How densely can bosons fill a Landau level with some angular momenta forbidden?

Two species of bosons, in equal numbers, occupy one Landau level of the infinite plane, with magnetic length 1, and m is a pair's relative angular momentum. We bound the greatest filling ν, in particles per flux quantum, at which (a) no like pair has m = 0, and no unlike pair m = 0, 1 or 2; (b) no like pair has m = 0 or 4, and no unlike pair m = 0; (c) no like pair has m = 0, 2 or 4, and no unlike pair m = 0 or 2.

Ceilings on ν are rounded up, and ratios come from the printed numbers.

A particle has on average aₘ ≥ 0 partners of relative angular momentum m in its own species, and bₘ ≥ 0 in the other. The guiding centres Rⱼ have three nonnegative structure factors s = ⟨|Σⱼσⱼ exp(ik·Rⱼ)|²⟩/N, averaged over angles. In s₊, σ = 1 and the mean density's peak is removed; in s₋, σ = ±1 by species; and in sₓ, σ flips the species. With [f] = ∫s f exp(−x/2) dx, x = k² and Laguerre's Lₘ(x),

aₘ = ν − 2(−1)ᵐ + ([Lₘ]₊ + [Lₘ]₋)/2, bₘ = ν + ([Lₘ]₊ − [Lₘ]₋)/2, [Lₘ]ₓ = (−1)ᵐ(2 + bₘ).

The last relation holds because swapping a pair's labels is, by the statistics, swapping its positions. Likewise aₘ = 0 for odd m. A nonnegative function has a nonnegative moment, and adding amplitudes until only ν is left caps ν. Interval arithmetic proves each inequality for all x ≥ 0.

(a) a₀ = b₀ = b₁ = b₂ = 0. Laughlin's Π(zᵢ − zⱼ)², with the species apart, reaches ν = 1/2.
W₊ = 0.83L₀ + 0.17L₁ + 0.015L₂ − 0.01L₃ = 1.005 − 0.17x − 0.015x²/2 + 0.01x³/6 ≥ 0
W₋ = 0.05L₀ − 0.02L₁ − 0.015L₂ − 0.01L₃ = 0.005 + 0.08x − 0.045x²/2 + 0.01x³/6 ≥ 0
Y = 0.01L₀ ≥ 0

x | 0.5 | 1 | 2 | 4 | 7.4 | 10 | 15
W₊ | 0.918 | 0.829 | 0.648 | 0.312 | 0.012 | 0.222 | 2.393
W₋ | 0.040 | 0.064 | 0.088 | 0.072 | 0.040 | 0.222 | 1.768
Y | 0.010 | 0.010 | 0.010 | 0.010 | 0.010 | 0.010 | 0.010

So 0 ≤ [W₊]₊ + [W₋]₋ + [Y]ₓ = 1.52 − 2.01ν, and ν ≤ 0.7563.

(b) a₀ = a₄ = b₀ = 0. Halperin's state, with powers 6 (like) and 1 (unlike), reaches ν = 2/7.
W₊ = 0.934L₀ + 0.0935L₁ − 0.0175L₂ − 0.0105L₃ + 0.0005L₄ = 1 − 0.029x − 0.046x²/2 + 0.0085x³/6 + 0.0005x⁴/24 ≥ 0
W₋ = 0.051L₀ + 0.0275L₁ + 0.0175L₂ + 0.0075L₃ + 0.0055L₄ = 0.109 − 0.107x + 0.073x²/2 − 0.0295x³/6 + 0.0055x⁴/24 ≥ 0
Y = 0.13L₀ + 0.066L₁ + 0.035L₂ + 0.014L₃ + 0.005L₄ = 0.25 − 0.198x + 0.107x²/2 − 0.034x³/6 + 0.005x⁴/24 ≥ 0

x | 0.5 | 1 | 2 | 2.8 | 3.3 | 7.8 | 9.9 | 10.6
W₊ | 0.980 | 0.949 | 0.862 | 0.771 | 0.707 | 0.124 | 0.033 | 0.059
W₋ | 0.064 | 0.034 | 0.005 | 0.002 | 0.004 | 0.010 | 0.058 | 0.113
Y | 0.164 | 0.100 | 0.026 | 0.003 | 0.0003 | 0.043 | 0.036 | 0.044

So 0 ≤ [W₊]₊ + [W₋]₋ + [Y]ₓ + 0.032b₃ = 1.926 − 2ν, and ν ≤ 0.9630.

(c) a₀ = a₂ = a₄ = b₀ = b₂ = 0. Halperin's state, with powers 6 (like) and 3 (unlike), reaches ν = 2/9.
W₊ = 0.43L₀ + 0.236L₁ + 0.177L₂ + 0.099L₃ + 0.0585L₄ + 0.0125L₅ − 0.006L₆ − 0.0055L₇ = 1.0015 − 1.109x + 0.7445x²/2 − 0.1455x³/6 − 0.1615x⁴/24 + 0.139x⁵/120 − 0.0445x⁶/720 + 0.0055x⁷/5040 ≥ 0
W₋ = 0.394L₀ + 0.236L₁ + 0.164L₂ + 0.099L₃ + 0.0585L₄ + 0.0245L₅ + 0.006L₆ − 0.0005L₇ = 0.9815 − 1.25x + 1.1365x²/2 − 0.6805x³/6 + 0.2535x⁴/24 − 0.05x⁵/120 + 0.0025x⁶/720 + 0.0005x⁷/5040 ≥ 0
Y = 0.001L₀ ≥ 0

x | 0.5 | 1 | 2.2 | 4 | 6.9 | 7.7 | 8.1 | 20
W₊ | 0.537 | 0.235 | 0.001 | 0.198 | 0.112 | 0.030 | 0.017 | 4.991
W₋ | 0.485 | 0.196 | 0.001 | 0.108 | 0.026 | 0.005 | 0.013 | 1.821
Y | 0.001 | 0.001 | 0.001 | 0.001 | 0.001 | 0.001 | 0.001 | 0.001

So 0 ≤ [W₊]₊ + [W₋]₋ + [Y]ₓ + 0.012b₅ + 0.012b₆ + 0.005b₇ = 1.164 − 2.003ν, and ν ≤ 0.5812.

Optimized ceilings on ν follow, first from the pair constraints up to a given m, and last with one group of them left out.

Constraints | (a) | (b) | (c) | Time
m ≤ 3 | 0.7288 | – | – | 0.05 s
m ≤ 4 | – | 0.9561 | 0.6667 | 0.1 s
m ≤ 5 | 0.6961 | 0.9554 | 0.6667 | 0.1 s
m ≤ 7 | 0.6949 | 0.9388 | 0.5755 | 0.1 s
m ≤ 11 | 0.6918 | 0.9338 | 0.5613 | 0.2 s
m ≤ 15 | 0.6894 | 0.9337 | 0.5555 | 0.3 s
m ≤ 19 | 0.6893 | 0.9328 | 0.5551 | 0.5 s
m ≤ 19 without the statistics' zeros | 1.0001 | 1.0001 | 1.0001 | –
m ≤ 19 without aₘ ≥ 0 | 0.7248 | 0.9340 | 0.5645 | –
m ≤ 19 without bₘ ≥ 0 | 0.7005 | 0.9695 | 0.5551 | –
m ≤ 19 without sₓ ≥ 0 | 0.6893 | 0.9530 | 0.5551 | –

So the greatest filling lies (a) between 1/2 and 0.6893, a ratio of 1.38; (b) between 2/7 and 0.9328, a ratio of 3.26; (c) between 2/9 and 0.5551, a ratio of 2.50. With pair constraints alone, the relaxations' optima begin with these uncertified amplitudes, where 0 means under 0.0005:

m | 0 | 1 | 2 | 3 | 4 | 5 | 6 | 7 | 8 | 9
(a) aₘ | 0 | 0 | 5.45 | 0 | 0 | 0 | 2.04 | 0 | 8.05 | 0
(a) bₘ | 0 | 0 | 0 | 0 | 0 | 0 | 0 | 0 | 0 | 0
(b) aₘ | 0 | 0 | 2.30 | 0 | 0 | 0 | 6.49 | 0 | 0 | 0
(b) bₘ | 0 | 2.83 | 0.56 | 0 | 2.40 | 0 | 0.59 | 0 | 0 | 1.05
(c) aₘ | 0 | 0 | 0 | 0 | 0 | 0 | 5.94 | 0 | 0 | 0
(c) bₘ | 0 | 1.66 | 0 | 0.56 | 1.56 | 0 | 0 | 0 | 0 | 0